Weighted clusters for the spin-1 Heisenberg model on the simplex-decorated square-octagon lattice, J = (0.8, 0.5, 1, 1)

Spins 1 sit on the infinite square-octagon lattice with every site replaced by a fully connected group of sites, one for each of its bonds. Its 2D cell has twelve sites (A1 to A4, B1 to B8), and A4(0,−1) is A4 shifted by (0,−1) cells. Each cell's 18 bonds form four symmetry classes:
class 1, J₁ = 0.8: A1–B1, A1–B3, A2–B2, A2–B4, A3–B6, A3–B8, A4–B5, A4–B7 (making three-site paths)
class 2, J₂ = 0.5: B1–B3, B2–B4, B5–B7, B6–B8 (making dimers)
class 3, J₃ = 1: B1–B2, B3–B6, B4–B5, B7–B8 (making dimers)
class 4, J₄ = 1: A1–A4(0,−1), A2–A3(1,0) (making dimers)
H = Σ J Sᵢ·Sⱼ counts each bond once, with ħ = 1. Bound the ground-state energy per site, e.

Bounds are rounded outwards (lower ones down, upper ones up). Gaps and percentages come from the printed numbers.

Let c₁, c₂, c₃, c₄ be the means of ⟨S·S⟩ over each class. Then e = (8/15)c₁ + (1/6)c₂ + (1/3)c₃ + (1/6)c₄. Adding angular momenta shows c₁ + c₃ ≥ −3 on a two-arm star (B1, A1, B2), c₂ + c₃ ≥ −3 on a two-arm star (B1, B2, B3), 2c₁ + c₄ ≥ −4 on a three-arm star (A1, B1, B3, A4(0,−1)) and c₁ + c₂ + c₃ ≥ −4 on a three-arm star (B1, A1, B2, B3). Multiplying by 1/6, 2/15, 1/6 and 1/30 and summing gives e ≥ −1.7000.

Any state bounds e from above. These repeat a unit along the given cell vectors, perhaps with commuting or disjoint gates on top, so that interval arithmetic can evaluate them on the infinite lattice.
optimized unit | repeated by | e ≤
24 unentangled spins | (1,1) (1,−1) | −0.88 + 10⁻⁶
twelve spins with 18 commuting gates exp(−iθSᶻSᶻ), one a bond, in local axes | (1,0) (0,1) | −1.1342
two 10-site and one 4-site cluster | (1,1) (1,−1) | −1.1895
two 10-site and one 4-site cluster joined by five 3-site gates | (1,1) (1,−1) | −1.2443

For Anderson's cluster bound, spread one cell's total couplings, 6.4 for c₁, 2 for c₂, 4 for c₃ and 2 for c₄, over the matching terms in a cluster, to make an operator W. Averaged over its symmetry copies, ⟨W⟩ = 12e in the ground state, so e ≥ λ/12 for its lowest eigenvalue λ. The weights can be tuned, and other terms added with weights that cancel over equivalent places, since neither changes that average. These are five of 31 clusters tried with tuned weights, each the best trade-off of bound and simplicity in its size range, except IV, picked as a weaker contrast:
I, B1 with its three neighbours and two further sites: B1, B3, A1, B2, A4(0,−1), A2
II, B1 with its three neighbours and three further sites: B1, B3, A1, B2, B4, A2, A4(0,−1)
III, A1 with its three neighbours and four further sites: A1, A4(0,−1), B1, B3, B5(0,−1), B7(0,−1), B2, B6
IV, a class-4 bond with its four neighbours and two further sites: A1, A4(0,−1), B5(0,−1), B7(0,−1), B1, B3, B2, B4(0,−1)
V, A1 with its three neighbours and six further sites: A1, A4(0,−1), B1, B3, B5(0,−1), B7(0,−1), B2, B6, A2, A3

The table has certified lower bounds on e, with the number of free weights in brackets. The gap is from a row's best bound to the best trial state's energy, relative to that energy's magnitude, 1.2443.
cluster | sites | bonds by class | equal weights | tuned weights | added pair terms | added four-site terms | gap | seconds
I | 6 | 3+1+1+1 | −1.4017 | −1.3248 (2) | −1.3208 (8) | −1.3207 (9) | 6.1% | 0.2
II | 7 | 4+2+1+1 | −1.4183 | −1.3146 (4) | −1.3105 (16) | −1.3103 (35) | 5.3% | 0.9
III | 8 | 4+2+2+1 | −1.3445 | −1.3116 (2) | −1.3095 (6) | −1.3090 (14) | 5.2% | 0.8
IV | 8 | 4+2+2+1 | −1.3693 | −1.3228 (1) | −1.3111 (6) | −1.3105 (16) | 5.3% | 0.9
V | 10 | 6+2+2+1 | −1.3931 | −1.3041 (3) | −1.3006 (10) | not run | 4.5% | 24
On V, tuned weights close 60% of the gap from −1.3931 and added pair terms 2.4%.

Number the sites of III from 1 to 8. Each row's terms share its weight evenly.
for | terms | equal weight | mean in a ground state of that W | tuned weight
c₁ | 1–3, 1–4 | 3.2 | −0.862 | 4.81
c₁ | 2–5, 2–6 | 3.2 | −0.761 | 1.59
c₂ | 3–4 | 1 | 0.091 | 1.65
c₂ | 5–6 | 1 | −1.000 | 0.35
c₃ | 3–7, 4–8 | 4 | −1.817 | 4
c₄ | 1–2 | 2 | −1.382 | 2
Equal weights let c₂ be −1.000 on 5–6 but 0.091 on the equivalent 3–4. Tuning gives these two terms the weights 0.35 and 1.7, and both means become 0.080 in a mixture of the tuned W's lowest states. For total Sᶻ = 0, 1, 2, 3, 4, W's lowest levels are −15.7440, −15.7440, −15.7440, −13.5238, −10.7966, and no other sector goes below the least of them. With these rounded weights, interval Cholesky factorization proves W ≥ −15.7441, so e ≥ −1.3121. The table's −1.3116 comes from a separate certificate, with the weights tuned to seven decimals.

That optimum still tells apart operators that the lattice makes equivalent. Added terms equalize the set below, the best of up to four tried, using one of the four further free weights.
added terms | mean beforehand | weight
(S·S)² on 3–4 | 1.247 | 0.117
(S·S)² on 5–6 | 1.000 | −0.117
The six earlier weights are now 4.62, 1.78, 1.592, 0.408, 4, 2. With this rounding, W ≥ −15.7151, so e ≥ −1.3096, a gain of 0.0025. The table's −1.3095 comes from a separate certificate, with all six free weights tuned to seven decimals.

The best lower bound is the table's entry for V with added pair terms, whose certificate isn't printed. So −1.3006 ≤ e ≤ −1.2443, which is 0.3643 to 0.4206 below the unentangled state's −0.88. Diagonalizing 12 sites with periods (1,0) (0,1) gives an uncertified −1.2718.
uncertified mean | optimum of cluster V | best trial state | difference × coefficient in e
c₁ | −0.9325 | −1.0121 | −0.0425
c₂ | 0.0585 | 0.3925 | 0.0557
c₃ | −1.7249 | −1.6698 | 0.0184
c₄ | −1.4275 | −1.2805 | 0.0245
The last column adds up to 0.0561, which differs from cluster V's gap of 0.0563 owing to rounding.

Retuning cluster III, without added terms, at other values of J₁ gives these bounds, beside its uncertified means:
J₁ | e ≥ | c₁ | c₂ | c₃ | c₄
0.2 | −1.1158 | −0.13 | −1.09 | −1.76 | −1.97
0.4 | −1.1445 | −0.32 | −0.90 | −1.79 | −1.87
0.6 | −1.2059 | −0.62 | −0.46 | −1.81 | −1.66
1 | −1.4529 | −1.15 | 0.43 | −1.68 | −1.18
1.2 | −1.6146 | −1.26 | 0.62 | −1.60 | −1.04
1.6 | −1.9683 | −1.37 | 0.80 | −1.49 | −0.84
Used as a trial state at another J₁, the original ground state has energy e + ((2/3)c₁)(J₁ − 0.8), which can't be below that row's bound. Since e ≤ −1.2443, J₁ = 1.6 gives c₁ ≥ (−1.9683 + 1.2443)/(8/15) ≥ −1.358 and J₁ = 0.4 gives c₁ ≤ (−1.1445 + 1.2443)/(−4/15) ≤ −0.374.